An entropy bound for a polygonal well

A particle in the plane has H = −∇² + N (ħ²/2m = 1), where N = max[|y − 3x|, |−2x − y|]. Enclose its lowest energy E₀.

Bounds are rounded outwards (lower ones down, upper ones up). Percentage gaps come from the rounded numbers as printed.

Cut the polygon N ≤ 1 into triangles from the origin, which come in opposite pairs. Half of the polygon's sides are
  y − 3x = 1 from (0, 1) to (−2/5, −1/5): area 1/5, |∇N|² = 10
  −2x − y = 1 from (−2/5, −1/5) to (0, −1): area 1/5, |∇N|² = 5
So its area is A = 2(1/5 + 1/5) = 4/5, and |∇N|² has the mean μ = 2(2 + 1)/(4/5) = 15/2.

The logarithmic Sobolev inequality and Gibbs's principle give βE₀ ≥ 2 + ln(πβ/Z) for every β > 0, where Z = ∫exp(−βN) = 2A/β². The best β makes the right side 3. The logarithmic Sobolev bound is E₀ ≥ 3(π/(2eA))^(1/3) = 3(5π/(8e))^(1/3) > 2.69.

The state exp(−aN²/2) has the energy μa + √(π/(4a)). The best width of the trial state gives E₀ ≤ 3(πμ/16)^(1/3) = 3(15π/32)^(1/3) < 3.42.

So 2.69 ≤ E₀ ≤ 3.42, a gap of 21% of the upper bound. A grid gives about 2.93 (uncertified).